Order of two Bloch levels at Γ in a square lattice with plane group p4gm

A particle in the infinite continuum has H = −∇² + V, with

V = 2.5 C₁ + 0.6 C₂ − 1.5 C₃ + C₄
C₁ = cos x cos y
C₂ = cos 2x + cos 2y
C₃ = sin 2x sin y − sin x sin 2y
C₄ = cos 2x cos 2y

Lengths are in units of a/2π and energies of (2πħ/a)²/2m, for a square of side a. Reciprocal vectors G = (h, j) have integer entries, and |G|² = h² + j².

At Bloch vector k = (0, 0), sector A is even under (x, y) → (−x + π, y + π), and odd under (x + π, −y + π). Sector B is even under (−y + π, −x + π), and odd under (−x + π, y + π). Bound their lowest levels, E_A and E_B, and Δ = E_B − E_A.

Bounds are rounded outwards (lower ones down, upper ones up). Percentages and bounds on Δ come from the printed numbers.

Term by term V ≥ −(2.5×1 + 0.6×2 + 1.5×2 + 1×1) = −7.7, and subdividing the cell proves V ≥ v = −3.48.

Sector A has symmetrized waves of kinetic energy 1, 2, 4, …, of which twelve are needed.

function | kinetic energy t | mean square
f₁ = sin x | 1 | 1/2
f₂ = cos x sin y | 2 | 1/4
f₃ = sin 2y | 4 | 1/2
f₄ = sin 2x cos y | 5 | 1/4
f₅ = sin x cos 2y | 5 | 1/4
f₆ = cos 2x sin 2y | 8 | 1/4
f₇ = sin 3x | 9 | 1/2
f₈ = cos 3x sin y | 10 | 1/4
f₉ = cos x sin 3y | 10 | 1/4
f₁₀ = sin 3x cos 2y | 13 | 1/4
f₁₁ = sin 2x cos 3y | 13 | 1/4
f₁₂ = cos 3x sin 3y | 18 | 1/4

C₁f₁ = (1/2) f₄
C₂f₁ = −(1/2) f₁ + f₅ + (1/2) f₇
C₃f₁ = (1/2) f₂ − (1/2) f₃ + (1/2) f₆ − (1/2) f₈
C₄f₁ = −(1/2) f₅ + (1/2) f₁₀
Vf₁ = −0.3 f₁ − 0.75 f₂ + 0.75 f₃ + 1.25 f₄ + 0.1 f₅ − 0.75 f₆ + 0.3 f₇ + 0.75 f₈ + 0.5 f₁₀
C₁f₂ = (1/4) f₃ + (1/4) f₆
C₂f₂ = (1/2) f₈ + (1/2) f₉
C₃f₂ = (1/4) f₁ − (1/4) f₄ − (1/4) f₅ + (1/4) f₇ − (1/4) f₁₀ + (1/4) f₁₁
C₄f₂ = −(1/4) f₂ − (1/4) f₈ + (1/4) f₉ + (1/4) f₁₂
Vf₂ = −0.375 f₁ − 0.25 f₂ + 0.625 f₃ + 0.375 f₄ + 0.375 f₅ + 0.625 f₆ − 0.375 f₇ + 0.05 f₈ + 0.55 f₉ + 0.375 f₁₀ − 0.375 f₁₁ + 0.25 f₁₂

So f₁ has energy θ = 1 − 0.3 = 0.7, and squared couplings (after normalization) w₂ = 0.75²/2 = 0.28125, w₃ = 0.75² = 0.5625, w₄ = 1.25²/2 = 0.78125, w₅ = 0.1²/2 = 0.005, w₆ = 0.75²/2 = 0.28125, w₇ = 0.3² = 0.09, w₈ = 0.75²/2 = 0.28125 and w₁₀ = 0.5²/2 = 0.125. Orthogonal to f₁ and f₂, H ≥ t + v ≥ 4 − 3.48 = 0.52. So E = −0.86 is a lower bound if the Schur complement of H − E on f₁ and f₂ is nonnegative. Each other function lowers that by at most the product of its couplings over t + v − E, which leaves 1/2 × [[a, b], [b, c]], with
a = 1.56 − 0.5625/1.38 − 0.78625/2.38 − 0.28125/5.38 − 0.09/6.38 − 0.28125/7.38 − 0.125/10.38 ≥ 0.705
c = 1.305 − 0.390625/1.38 − 0.140625/2.38 − 0.1953125/5.38 − 0.140625/6.38 − 0.1525/7.38 − 0.140625/10.38 − 0.03125/15.38 ≥ 0.868
|b| = |−0.375 − 0.46875/1.38 − 0.253125/2.38 + 0.234375/5.38 + 0.1125/6.38 − 0.01875/7.38 − 0.09375/10.38| ≤ 0.772
As a > 0 and ac ≥ b², E_A ≥ −0.86. From above, f₁ + u f₂ has energy (0.7 − 0.75 u + 0.875 u²)/(1 + 0.5 u²), and u = 0.59 gives E_A ≤ 0.48.

Sector B starts at t = 1, 2, 5, …, of which eight are needed.

function | t | mean square
g₁ = cos x − cos y | 1 | 1
g₂ = sin x sin y | 2 | 1/4
g₃ = cos 2x cos y − cos x cos 2y | 5 | 1/2
g₄ = sin 2x sin 2y | 8 | 1/4
g₅ = cos 3x − cos 3y | 9 | 1
g₆ = sin 3x sin y + sin x sin 3y | 10 | 1/2
g₇ = cos 3x cos 2y − cos 2x cos 3y | 13 | 1/2
g₈ = sin 3x sin 3y | 18 | 1/4

C₁g₁ = −(1/2) g₁ + (1/2) g₃
C₂g₁ = (1/2) g₁ − g₃ + (1/2) g₅
C₃g₁ = g₂ − g₄ + (1/2) g₆
C₄g₁ = −(1/2) g₃ + (1/2) g₇
Vg₁ = −0.95 g₁ − 1.5 g₂ + 0.15 g₃ + 1.5 g₄ + 0.3 g₅ − 0.75 g₆ + 0.5 g₇
C₁g₂ = (1/4) g₄
C₂g₂ = −g₂ + (1/2) g₆
C₃g₂ = (1/4) g₁ + (1/4) g₃ − (1/4) g₅ + (1/4) g₇
C₄g₂ = (1/4) g₂ − (1/4) g₆ + (1/4) g₈
Vg₂ = −0.375 g₁ − 0.35 g₂ − 0.375 g₃ + 0.625 g₄ + 0.375 g₅ + 0.05 g₆ − 0.375 g₇ + 0.25 g₈

Here θ = 1 − 0.95 = 0.05, and w₂ = 1.5²/4 = 0.5625, w₃ = 0.15²/2 = 0.01125, w₄ = 1.5²/4 = 0.5625, w₅ = 0.3² = 0.09, w₆ = 0.75²/2 = 0.28125 and w₇ = 0.5²/2 = 0.125. Keeping g₁ and g₂, with E = −0.52 below 5 − 3.48:
a = 0.57 − 0.01125/2.04 − 0.5625/5.04 − 0.09/6.04 − 0.28125/7.04 − 0.125/10.04 ≥ 0.385
c = 0.5425 − 0.0703125/2.04 − (25/256)/5.04 − 0.140625/6.04 − 0.00125/7.04 − 0.0703125/10.04 − 0.015625/15.04 ≥ 0.457
|b| = |−0.375 + 0.028125/2.04 − 0.234375/5.04 − 0.1125/6.04 + 0.01875/7.04 + 0.09375/10.04| ≤ 0.415
As a > 0 and ac ≥ b², E_B ≥ −0.52. From above, g₁ + u g₂ has energy (0.05 − 0.75 u + 0.4125 u²)/(1 + 0.25 u²), and u = 0.79 gives E_B ≤ −0.24.

So far −1 ≤ Δ ≤ 0.62, which leaves the order open. Now let P project on a sector's n functions of least kinetic energy, listed above or not. Ritz's upper bound ignores the rest. Schur's lower bound keeps the couplings to them, but lowers V to −3.48 among them. Aronszajn's lowers W = V + 3.48 ≥ 0 to WP(PWP)⁻¹PW, and also bounds the second level, which Temple's inequality needs.

sector | n | Ritz (upper) | Schur | Aronszajn | Temple | (upper − best lower)/splitting | time
A | 1 | 0.70 | −1.65 | −1.53 | no bound | 678% | 14 ms
A | 3 | 0.19 | −0.50 | −0.34 | −1.49 | 161% | 14 ms
A | 7 | −0.041 | −0.125 | −0.118 | −0.446 | 23% | 16 ms
A | 17 | −0.10348 | −0.10370 | −0.10369 | −0.10647 | 0.064% | 15 ms
A | 40 | −0.10367239 | −0.10367255 | −0.10367255 | −0.10367681 | 4.9×10⁻⁵% | 19 ms
B | 1 | 0.05 | −1.81 | −1.61 | −12.30 | 505% | 9 ms
B | 3 | −0.24 | −0.52 | −0.48 | −1.00 | 73% | 9 ms
B | 7 | −0.4306 | −0.4331 | −0.4329 | −0.4489 | 0.70% | 14 ms
B | 16 | −0.4326255 | −0.4326277 | −0.4326276 | −0.4326619 | 0.00064% | 10 ms

Hence −0.32895521 ≤ Δ ≤ −0.32895295, and B is lower. Among all the levels at this k (uncertified), E_A is shared by bands 3 and 4 and E_B is band 2.

First-order perturbation theory gives Δ = −0.65. Second order gives 0.7 − 0.28125/1 − 0.5625/3 − 0.78625/4 − 0.28125/7 − 0.09/8 − 0.28125/9 − 0.125/12 ≈ −0.058 for A, which is provably too high, by about 14% of |Δ|. For B it gives 0.05 − 0.5625/1 − 0.01125/4 − 0.5625/7 − 0.09/8 − 0.28125/9 − 0.125/12 ≈ −0.649, which is provably too low, by about 66% of |Δ|.

Against E_B ≈ −0.432627 (from a more precise calculation), at n = 7 the Ritz value, −0.430648, is 0.001979 too high and the Schur bound, −0.433026, is 0.000399 too low. The omitted part of the state has mean kinetic energy 19 and mean potential −0.4 (uncertified), where the bound assumes −3.48. Giving every omitted function the least of their kinetic energies, 17, makes the Schur bound −0.433487, which multiplies its error by 2.2. Using the floor −7.7 instead makes the Schur bound −0.433915, which multiplies its error by 3.2.